Closed-form bounds for a C₂₂H₁₆ hydrocarbon with four hexagons in the Hubbard model

The molecule is C₂₂H₁₆, with the SMILES C=Cc1cccc2c1cc(-c1ccccc1)c1ccccc12. Its 22 carbons, numbered in that order, have one π orbital each, and the 25 bonds are 1–2–…–16, 17–18–19–20–21–22, 3–8, 7–22, 10–17, 11–16 and 17–22. The Hamiltonian is H = −t Σ hᵢⱼ + U Σ nᵢ↑nᵢ↓, where hᵢⱼ = Σσ (c†ᵢσ cⱼσ + h.c.) hops along a bond. Here t = 1 and U = 6, so energies are in units of t.

We bracket E₀, the lowest energy of this finite lattice model with 22 π electrons, from the bond graph and its spectrum. Working figures are rounded, while bounds come from interval arithmetic.

Bounds are rounded outwards (lower ones down, upper ones up), and working figures to the nearest. Gaps and percentages come from the printed bounds.

The graph is bipartite, with the 11 atoms 1, 3, 5, 7, 9, 11, 13, 15, 17, 19 and 21 on one sublattice and 11 on the other, so by Lieb's theorem the ground state has spin 0. Its adjacency matrix A has no zero eigenvalues, and the eigenvalues are ±x, where y = x² solves y¹¹ − 25y¹⁰ + 265y⁹ − … − 100 = 0. So x = 2.5185, 2.1498, 2.0081, 1.5924, 1.5018, 1.2414, 1 (three times), 0.6815 and 0.4546. Dropping the repulsion gives E₀ ≥ −2Σx ≥ −30.297.

At half filling the repulsion equals 3Σ(nᵢ − 1)². Give each atom all of its repulsion and half of each hop. Its d neighbours act as one orbital with hopping √d/2, so that star's lowest energy is 1.5 − √(2.25 + d). With one of degree 1, 14 of degree 2 and seven of degree 3, E₀ ≥ −0.3028 − 14×0.5616 − 7×0.7913 = −13.7043.

Langer and Mattis's bound splits H − 33 by spin, into two copies of Tσ + 1.5Σsᵢ(nᵢσ − ½), where Tσ is one spin's hopping and sᵢ = 2nᵢ,−σ − 1 = ±1 is conserved. With s the diagonal matrix of those signs, each is at least −½tr√(A² + 2.25 − 1.5(As + sA)). Changing sign on one sublattice reverses only the last term, so by concavity it can be dropped:
E₀ ≥ 33 − tr√(A² + 2.25) ≈ 33 − 2(2.9314 + 2.6214 + 2.5065 + 2.1876 + 2.1226 + 1.9471 + 3×1.8028 + 1.6476 + 1.5674) = −12.8800, and the certified bound is E₀ ≥ −12.880.

Counting closed walks avoids the eigenvalues. From tr A² = 50, Jensen's inequality gives E₀ ≥ 33 − 22√(25/11 + 2.25) ≥ −13.787. The graph has 25 bonds, 35 two-bond paths, 51 three-bond paths, seven three-armed stars and four 6-cycles, so tr A⁴ = 2×25 + 4×35 = 190 and tr A⁶ = 2×25 + 12×35 + 6×51 + 12×7 + 12×4 = 908. The Gauss rule with these moments of y = x² has nodes at the roots of 140y² − 873y + 775, 1.072 and 5.164, with weights 15.544 and 6.456. It can only overestimate √(y + 2.25), whose fourth derivative is negative, so E₀ ≥ −12.910, which recovers 97% of the 0.907 that Jensen lost.

For upper bounds, let the two spins fill the negative levels of −A with opposite staggered potentials ±Δ. At Δ = 2.6, with ω = √(x² + Δ²), each eigenvalue ±x contributes −x²/ω to the hopping energy and Δ/ω to the total staggered moment.

x | eigenvalues | ω | x²/ω | Δ/ω
2.5185 | 2 | 3.6198 | 1.7523 | 0.7183
2.1498 | 2 | 3.3737 | 1.3699 | 0.7707
2.0081 | 2 | 3.2852 | 1.2275 | 0.7914
1.5924 | 2 | 3.0489 | 0.8317 | 0.8528
1.5018 | 2 | 3.0026 | 0.7512 | 0.8659
1.2414 | 2 | 2.8812 | 0.5349 | 0.9024
1.0000 | 6 | 2.7857 | 0.3590 | 0.9333
0.6815 | 2 | 2.6878 | 0.1728 | 0.9673
0.4546 | 2 | 2.6394 | 0.0783 | 0.9851

The hopping energy is −15.5912, and the moment per atom is m = 0.87762. Each atom's double occupancy is (1 − mᵢ²)/4, and uneven moments only lower the total, so this spin-density wave's repulsion is at most 33(1 − m²) ≈ 7.5828, and E₀ ≤ −8.008. A self-consistent unrestricted determinant reaches −8.028, with |n↑ − n↓| = 0.94 (1), 0.89 (2, 4, 5, 6, 9, 12, 13, 14, 15, 16, 18, 19, 20, 21), 0.85 (10) and 0.84 (3, 7, 8, 11, 17, 22) on the atoms in brackets.

A product of singlets puts the six-electron ground state on the hexagons {3, 4, 5, 6, 7, 8}, {11, 12, 13, 14, 15, 16} and {17, 18, 19, 20, 21, 22} (at most −2.6485 each) and the two-electron one on 1–2 and 9–10 (3 − √13 = −0.6056 each). The other five bonds average to zero, so E₀ ≤ −9.156.

With the product of singlets, −12.880 ≤ E₀ ≤ −9.156, a gap of 41% of that state's binding energy from separate atoms. The ground state is also a trial state at any other U′, with energy E₀ + (U′ − 6)D, where D = Σ⟨nᵢ↑nᵢ↓⟩. Langer and Mattis's bound is −20.049 at U′ = 2.5 and −5.763 at U′ = 16.5, so (−5.763 + 9.156)/10.5 ≤ D ≤ (−9.156 + 20.049)/3.5. The mean double occupancy D/22 therefore lies between 0.014 and 0.142.